Exactly solvable pieces for the spin-1 Heisenberg model on a 1/4-depleted square lattice, J = (3/4, 1)

Spins 1 sit on an infinite square lattice with 1/4 of its sites removed. Its 2D cell has six sites (A1, A2, B1, B2, C1, C2), and B1(0,−1) is B1 shifted by (0,−1) cells. Each cell's eight bonds form two symmetry classes:
class 1, J₁ = 3/4: A1–B1, A1–B2, A2–B1(0,−1), A2–B2(−1,−1) (making chains)
class 2, J₂ = 1: A1–C1, A1–C2, A2–C1, A2–C2 (making squares)
H = Σ J Sᵢ·Sⱼ counts each bond once, with ħ = 1. Bound the ground-state energy per site, e.

Decimal bounds are rounded outwards (lower ones down, upper ones up). Gaps and percentages come from the printed numbers.

Let cₖ be the mean of ⟨S·S⟩ over class k. The classes have 2/3 and 2/3 bonds per site, so e = (1/2)c₁ + (2/3)c₂. An operator inequality on a small piece, averaged over its symmetry copies, constrains c₁ and c₂ in any state. Minimizing e under such constraints gives a lower bound. A piece's sites are numbered as listed, and a sum of spins shares its letter with its quantum number.

Single bonds allow −2 ≤ c₁, c₂ ≤ 1, so e ≥ −7/3, with the optimum c = (−2, −2).

Stars.
(a) On the three-arm star {A1, B1, C1, C2}, K = S₂+S₃+S₄ and T = S₁+K give S₁·K = (1/2)T(T+1) − (1/2)K(K+1) − 1, with minimum −4 at (K, T) = (3, 2) (next −3 at (2, 1), then −2 at (1, 0)). Its bonds 1–2 (class 1) and 1–3, 1–4 (class 2) give c₁ + 2c₂ ≥ −4, which the last optimum's −6 violates.
(b) On the four-arm star {A1, B1, B2, C1, C2}, K = S₂+S₃+S₄+S₅ and T = S₁+K give S₁·K = (1/2)T(T+1) − (1/2)K(K+1) − 1, with minimum −5 at (K, T) = (4, 3) (next −4 at (3, 2), then −3 at (2, 1)). Its bonds 1–2, 1–3 (class 1) and 1–4, 1–5 (class 2) give 2c₁ + 2c₂ ≥ −5, which the last optimum's −8 violates.
By (a) and (b), e = (1/6)(c₁ + 2c₂) + (1/6)(2c₁ + 2c₂) ≥ −2/3 − 5/6 = −3/2, now at c = (−1, −3/2).

Complete multipartite pieces.
(c) On the square {A1, A2, C1, C2} (opposite corners first), K = S₁+S₂, L = S₃+S₄ and T = K+L give K·L = (1/2)T(T+1) − (1/2)L(L+1) − (1/2)K(K+1), with minimum −6 at (K, L, T) = (2, 2, 0) (next −5 at (2, 2, 1)). Its four bonds of class 2 give 4c₂ ≥ −6, which the last optimum's −6 just meets.
They gain nothing, as c = (−1, −3/2) still satisfies the one inequality kept for these pieces.

Trial states give upper bounds.
Put B1, B2, C1 and C2 down and A1 and A2 up in every cell. Then 4 of 4 and 4 of 4 bonds are antiparallel, so c = (−1, −1) and e ≤ −7/6 < −1.1666.
On each antiparallel bond, with i up and j down, now apply exp(−2iθ SˣᵢSʸⱼ), and write s = sin θ, u = cos θ. These gates commute, and a partner of spin S shortens a site's mean spin by u^(2S). Summing 2S over a site's partners gives m = 8 (A1, A2) and 4 (B1, B2, C1, C2). With g = uᵐ⁻¹, a gated bond's ⟨S·S⟩ is multiplied by gᵢgⱼ + s(gᵢ + gⱼ):
  c₁ = −u¹⁰ − su³ − su⁷
  c₂ = −u¹⁰ − su³ − su⁷
At s = 0.18, c ≈ (−1.1799, −1.1799) and e ≤ −1.3765.
Or isolate the square {A1, A2, C1, C2}, repeated in every cell, and leave the other two spins unpolarized. Rotation-averaged ground states make all other bonds vanish. On {A1, A2, C1, C2}, the levels are those of (c). So e ≤ (−6)/6 = −1.

Each row keeps the pieces above it, except in the last column. Gaps run from the exact fractions above to the −1.3765 of the gated state, relative to its magnitude.
pieces added | inequalities kept for these pieces (the strongest for each left side) | e ≥ | gap | e ≥ from these and single bonds
single bonds | 4 | −2.3334 | 70% | −2.3334
stars | 5 | −1.5000 | 9.0% | −1.5000
complete multipartite pieces | 1 | −1.5000 | 9.0% | −2.0000
The last column also rests on:
  for complete multipartite pieces, e = (1/2)c₁ + (1/6)(4c₂) ≥ −1 − 1 = −2
Of the inequalities kept in all rows together, three aren't printed above, as no bound in the table needs them.

So −1.5000 ≤ e ≤ −1.3765. The gated state leaves slack 0.4603 in (a) and 0.2804 in (b). Multiplied by 1/6 and 1/6, that is 62% and 38% of the gap of 0.1235. With e ≤ −1.3765, the inequalities above force −1.741 ≤ c₁ ≤ −0.753; −1.500 ≤ c₂ ≤ −0.759.

Varying J₁ alone also uses:
  2c₁ + c₂ ≥ −4, from equal weights on the three-arm star {A1, B1, B2, C1}
The bound is then a broken line:
J₁ | optimal c | e ≥
0 to 1 | (−1, −3/2) | −1 − (2/3)J₁
1 to 2 | (−3/2, −1) | −2/3 − J₁